Ranking 4 shapes of H₈⁷⁺

Shape I: Sites 1–8 are fixed at (0,0,2), (1,0,1), (2,0,0), (2,0,2), (2,1,1), (2,2,2), (3,1,2) and (4,0,2), in units of 2.8/√2.
Shape II: Sites 1–8 are fixed at (0,1,0), (0,2,1), (1,0,0), (1,2,0), (1,3,1), (2,0,1), (2,1,0) and (3,1,1), in units of 2.8/√2.
Shape III: Sites 1–8 are fixed at (0,1,1), (0,2,0), (0,2,2), (1,0,1), (1,1,0), (1,1,2), (2,1,1) and (2,2,2), in units of 2.8/√2.
Shape IV: Sites 1–8 are fixed at (0,1,2), (1,0,2), (1,1,1), (1,2,0), (1,2,2), (2,2,1), (2,3,2) and (3,2,2), in units of 2.8/√2.
Each site holds a proton. An electron in ℝ³ has H = −½Δ − Σ Zᵢ/rᵢ in atomic units, Zᵢ being the 8 charges and rᵢ its distances to them. How do I, II, III and IV rank by the ground energy E, and by E + U with the nuclear repulsion U?

Bounds are rounded outwards (lower ones down, upper ones up). Differences and the percentage come from the printed bounds.

First, each one's point group, its repulsion, and the upper bound from an atomic orbital exp(−Zᵢrᵢ) on the best site:
I (C₂): U = 11/2.8 + 4/√15.68 + 5/√23.52 + 5/5.6 + 2/√39.2 + 1/√62.72 is in [7.3082, 7.3083]. Site 5 feels the potential 5/2.8 + 2/4.85 ≈ 2.20, and gives E ≤ −2.67.
II (Cs): U = 12/2.8 + 2/√15.68 + 8/√23.52 + 2/5.6 + 4/√39.2 is in [7.4363, 7.4364]. Site 4 feels the potential 4/2.8 + 1/3.96 + 2/4.85 ≈ 2.09, and gives E ≤ −2.57.
III (Cs): U = 14/2.8 + 4/√15.68 + 9/√23.52 + 1/5.6 is in [8.0444, 8.0445]. Site 1 feels the potential 5/2.8 + 1/3.96 + 1/4.85 ≈ 2.24, and gives E ≤ −2.71.
IV (Cs): U = 13/2.8 + 3/√15.68 + 6/√23.52 + 4/5.6 + 2/√39.2 is in [7.6713, 7.6714]. Site 3 feels the potential 5/2.8 + 2/4.85 ≈ 2.20, and gives E ≤ −2.67.

By Lieb's monotonicity theorem, E can't fall if none of the 28 distances shrinks. No matching of equal nuclei does that for any two of I, II, III and IV.

Write E = −k²/2. Relative to −½Δ + k²/2, each k/rᵢ has the eigenvalue 1/n on the nth shell of Sturmians (hydrogen orbitals with exponent k) about its site. Raising these to 1/(N+1) past shell N can only strengthen the attraction, and dropping them only weaken it, so finite matrices enclose E (Birman–Schwinger). The table has these enclosures, and how many of the 6 pairs they order.
N | I | II | III | IV | by E | by E+U | time
2 | [−5.57, −1.37] | [−5.57, −1.34] | [−5.57, −1.47] | [−5.57, −1.41] | 0 | 0 | 0.2 s
4 | [−3.18, −2.23] | [−3.14, −2.17] | [−3.24, −2.46] | [−3.20, −2.31] | 0 | 0 | 0.2 s
6 | [−2.91, −2.68] | [−2.84, −2.62] | [−3.04, −2.91] | [−2.96, −2.79] | 1 | 4 | 0.6 s
9 | [−2.862, −2.832] | [−2.789, −2.758] | [−3.012, −2.989] | [−2.926, −2.899] | 6 | 6 | 4.4 s

With the best bounds above, the differences in E are IV − III in [0.063, 0.113], I − IV in [0.037, 0.094] and II − I in [0.043, 0.104]. So III < IV < I < II. The widest enclosure is 16% of the least difference between III and II, 0.2. Despite a smaller U, I binds the electron better than II. The differences in E + U are II − I in [0.171, 0.233], IV − II in [0.066, 0.126] and III − IV in [0.260, 0.311]. So I < II < IV < III.